Two proposed lower bounds for three attracting masses, 1, 9 and 9

In the 3D continuum (ħ = 1), three particles with masses 1, 9 and 9 have
H = p₁²/2 + p₂²/18 + p₃²/18 − 5/r₁₂ − 3/r₁₃ − 3/r₂₃.
E is the bottom of the spectrum at zero total momentum, with no exchange symmetry imposed.
Test these claims.
(a) E is concave in the inverse masses and couplings, so they may be replaced by their means, 11/27 and 11/3. Hall and Post's bound then gives E ≥ −(9/8)·(11/3)²/(11/27).
(b) The local energy of exp(−9r₁₂/4 − 1.35r₁₃ − 27r₂₃/4) is at least its value for a large triangle, where the 1/r terms vanish and no cosine exceeds 1: E ≥ (−45/4 − 4.05 − 81/4 − 12.15 − 27/4 − 4.05)/4.

Final and intermediate bounds are rounded outwards (lower ones down, upper ones up) unless marked otherwise, with their coefficients rounded in the safe direction. The gap comes from the printed bounds.

1. A trial state. Any state's mean energy bounds E from above. Put r₁₂ = x + y, r₁₃ = x + z, r₂₃ = y + z, with volume r₁₂r₁₃r₂₃ dx dy dz. For the weight exp(−αx − βy − γz), let Π = αβγ. In units of 1/Π³, the overlap (the integral of 1) is 2(α + β + γ)(αβ + αγ + βγ) − 4Π, and the integral of 1/r₁₂ is 2α²β² + (α + β + γ)Π. By parts, ψ = e^(−F) has ⟨p²⟩ = ⟨∇²F⟩/2. Take ψ = exp(−r₁₂ − r₁₃/2 − 3r₂₃).
ψ² has (α, β, γ) = (3, 8, 7), Π = 168 and overlap 2·18·101 − 4·168 = 2964. 1/r₁₂ gives 2·24² + 3024 = 4176, 1/r₁₃ gives 2·21² + 3024 = 3906 and 1/r₂₃ gives 2·56² + 3024 = 9296.
Then p₁² gives 4176 + (1/2)·3906 = 6129, p₂² gives 4176 + 3·9296 = 32064 and p₃² gives (1/2)·3906 + 3·9296 = 29841. The kinetic energy is (1/2)·6129 + (1/18)·32064 + (1/18)·29841 = 19511/3 and the net attraction is 5·4176 + 3·3906 + 3·9296 = 60486.
Multiplying the exponents by λ gives ⟨H⟩ ≤ 2.1943λ² − 20.406λ. At λ ≈ 4.650, E ≤ −20.406²/(4·2.1943) ≤ −47.44.

2. A bound that holds. Each of these momenta is conjugate to its pair's separation, and is squared using p₁ + p₂ + p₃ = 0:
k₁₂ = 0.9p₁ − p₂/10, k₁₂² = 0.9p₁² + p₂²/10 − 0.09p₃²
k₁₃ = 0.9p₁ − p₃/10, k₁₃² = 0.9p₁² − 0.09p₂² + p₃²/10
k₂₃ = 0.4p₂ − 0.6p₃, k₂₃² = −0.24p₁² + 0.4p₂² + 0.6p₃²
The kinetic energy is at least 0.347k₁₂² + 0.236k₁₃² + 0.105k₂₃², term by term:
p₁²: 0.9·0.347 + 0.9·0.236 − 0.24·0.105 ≤ 1/2
p₂²: 0.1·0.347 − 0.09·0.236 + 0.4·0.105 ≤ 1/18
p₃²: −0.09·0.347 + 0.1·0.236 + 0.6·0.105 ≤ 1/18
As ak² − g/r ≥ −g²/(4a), E ≥ −(25/0.347 + 9/0.236 + 9/0.105)/4 ≥ −48.98.

3. The claims.
(a) comes to −37.13 (rounded down), and is false: the trial state lies at least 10.31 below it. Concavity runs the other way: the symmetric system is the mean of the six relabellings of this one, so its energy is at least E.
(b) comes to −14.63 (rounded down), and is false: the trial state lies at least 32.81 below it. Those exponents are half the cusp values, so −5/(2r₁₂) − 3/(2r₁₃) − 3/(2r₂₃) is left over and the local energy has no lower bound.

Result: −48.98 ≤ E ≤ −47.44. The gap is 3.2% of the trial state's total binding, 47.44.